Is there a gap in a weighted Fredkin chain?

Each site of an infinite chain has the states |u⟩, |d⟩, and H = Σhᵢ, where hᵢ acts on 3 consecutive sites as P₁ + P₂, with orthogonal projectors on
P₁: |udu⟩ − 3|uud⟩
P₂: 2|dud⟩ − |udd⟩
Bound Δ, the infimum of the positive spectrum over all finite defects and domain walls between zero-energy states.

All bounds are rounded outwards (lower ones down, upper ones up).

The moves conserve the count N(d). Up to period 3, the repeating patterns on which no term acts are u and d.

Upper bounds. H maps a finite defect in such patterns only to other shapes and positions of it, and any positive level among these is at least Δ (z is the Bloch phase per step, tried at ±1). A search of hundreds of defects for low levels gave these examples:
- …uuu d uuu… only hops, in steps of 1. On it 10H = 10 − 3z − 3z⁻¹. At z = 1 this is 2/5.
- …ddd u ddd… only hops, in steps of 1. On it 5H = 5 − 2z − 2z⁻¹. At z = 1 this is 1/5.

On 4 sites, h₁+h₂ splits the strings on which it acts into connected classes:
uuud uudu uduu: [[9,−3,0], [−3,10,−3], [0,−3,1]]/10, eigenvalues 0, 7/10, 13/10
uudd udud: [[11,−7], [−7,9]]/10, characteristic polynomial 2x² − 4x + 1, eigenvalues (2 − √2)/2, (2 + √2)/2
uddu duud dudu: [[2,0,−4], [0,9,−3], [−4,−3,9]]/10, characteristic polynomial x(25x² − 50x + 23), eigenvalues 0, (5 − √2)/5, (5 + √2)/5
uddd dudd ddud: [[1,−2,0], [−2,5,−2], [0,−2,4]]/5, eigenvalues 0, 3/5, 7/5

On 5 sites, h₁+h₂+h₃ has these classes:
uuuud uuudu uuduu uduuu: [[9,−3,0,0], [−3,10,−3,0], [0,−3,10,−3], [0,0,−3,1]]/10, characteristic polynomial x(x − 1)(50x² − 100x + 41), eigenvalues 0, (10 − 3√2)/10, 1, (10 + 3√2)/10
uuudd uudud uuddu uduud ududu: [[11,−7,0,0,0], [−7,18,0,−3,0], [0,0,11,0,−7], [0,−3,0,10,−3], [0,0,−7,−3,10]]/10, eigenvalues 0.269, 0.616, 1.03, 1.80, …
uuddd ududd uddud duudd dudud: [[11,−7,0,0,0], [−7,11,−4,0,0], [0,−4,10,0,−4], [0,0,0,11,−7], [0,0,−4,−7,17]]/10, characteristic polynomial 1250x⁵ − 7500x⁴ + 16175x³ − 15200x² + 6037x − 780, eigenvalues 0.246, 0.574, 1.04, 1.87, …
udduu duuud duudu duduu: [[2,0,0,−4], [0,9,−3,0], [0,−3,10,−3], [−4,0,−3,9]]/10, characteristic polynomial x(x − 1)(100x² − 200x + 83), eigenvalues 0, (10 − √17)/10, 1, (10 + √17)/10
udddu duddu dduud ddudu: [[2,−4,0,0], [−4,10,0,−4], [0,0,9,−3], [0,−4,−3,9]]/10, characteristic polynomial x(x − 1)(25x² − 50x + 19), eigenvalues 0, (5 − √6)/5, 1, (5 + √6)/5
udddd duddd ddudd dddud: [[1,−2,0,0], [−2,5,−2,0], [0,−2,5,−2], [0,0,−2,4]]/5, characteristic polynomial x(x − 1)(25x² − 50x + 17), eigenvalues 0, (5 − 2√2)/5, 1, (5 + 2√2)/5

Lower bounds. Let εₘ be the least nonzero level of m consecutive terms with open ends. Terms more than 2 apart commute, so their products are ≥ 0, and ‖h‖ ≤ 1. Squaring the block and adding its translates, as Knabe did, then gives Δ ≥ (mεₘ − 2²)/(m − 2), which no length below makes positive. A semidefinite program also finds a γ for which H² − γH splits into positive m-term pieces and positive distant products, so Δ ≥ γ.
m | largest matrix | εₘ ≥ | in the class of | unknowns in the program | γ | seconds
3 | 5 | 0.2462 | uuddd | 12 | 0.199999 | 0.03
4 | 9 | 0.2251 | uudddd | – | not run | <0.01
5 | 14 | 0.2142 | uuddddd | – | not run | 0.01
6 | 28 | 0.2081 | uudddddd | – | not run | 0.02
7 | 48 | 0.2043 | uuddddddd | – | not run | 0.04
8 | 90 | 0.2019 | uudddddddd | – | not run | 0.07
9 | 165 | 0.2003 | uuddddddddd | – | not run | 0.2

A short certificate, checked exactly, is M = (15/44){h₁,h₂} + (29/44){h₂,h₃} + {h₁,h₃} + ΣᵢΣ_P aᵢ(P) Pᵢ ≥ 0, where h = ΣP:
projector | a₁, a₂, a₃ | 1 − Σa
P₁ | 1/5, 3/7, 6/35 | 1/5
P₂ | 3/22, 2/5, 29/110 | 1/5
The anticommutators have total weight 1 at each distance up to 2, as in H², and farther terms commute and have products ≥ 0. So the translates of M add up to at most H² − (1/5)H, and Δ ≥ 1/5. On each class of connected states on which a term acts, M is
uuuud uuudu uuduu uduuu: eigenvalues 0, 0.0288, 0.190, 0.761
uuudd uudud uuddu uduud ududu: eigenvalues 0.00649, 0.0237, 0.297, 1.15, …
uuddd ududd uddud duudd dudud: [[7154,−8799,3472,0,0], [−8799,12012,−6720,0,2464], [3472,−6720,8596,3094,−10906], [0,0,3094,12842,−16897], [0,2464,−10906,−16897,30200]]/15400, eigenvalues 0.000961, 0.0113, 0.322, 1.37, …
udduu duuud duudu duduu: eigenvalues 0, 0.0239, 0.145, 0.741
udddu duddu dduud ddudu: [[210,−630,0,420], [−630,2296,609,−2275], [0,609,1188,−1614], [420,−2275,−1614,3408]]/7700, eigenvalues 0, 0.00942, 0.151, 0.762
udddd duddd ddudd dddud: [[15,−45,30,0], [−45,164,−177,58], [30,−177,321,−174], [0,58,−174,116]]/550, characteristic polynomial x²(12100x² − 13552x + 2001), eigenvalues 0 (×2), 0.175, 0.945

The certificate meets the last defect's level, so Δ = 1/5 exactly.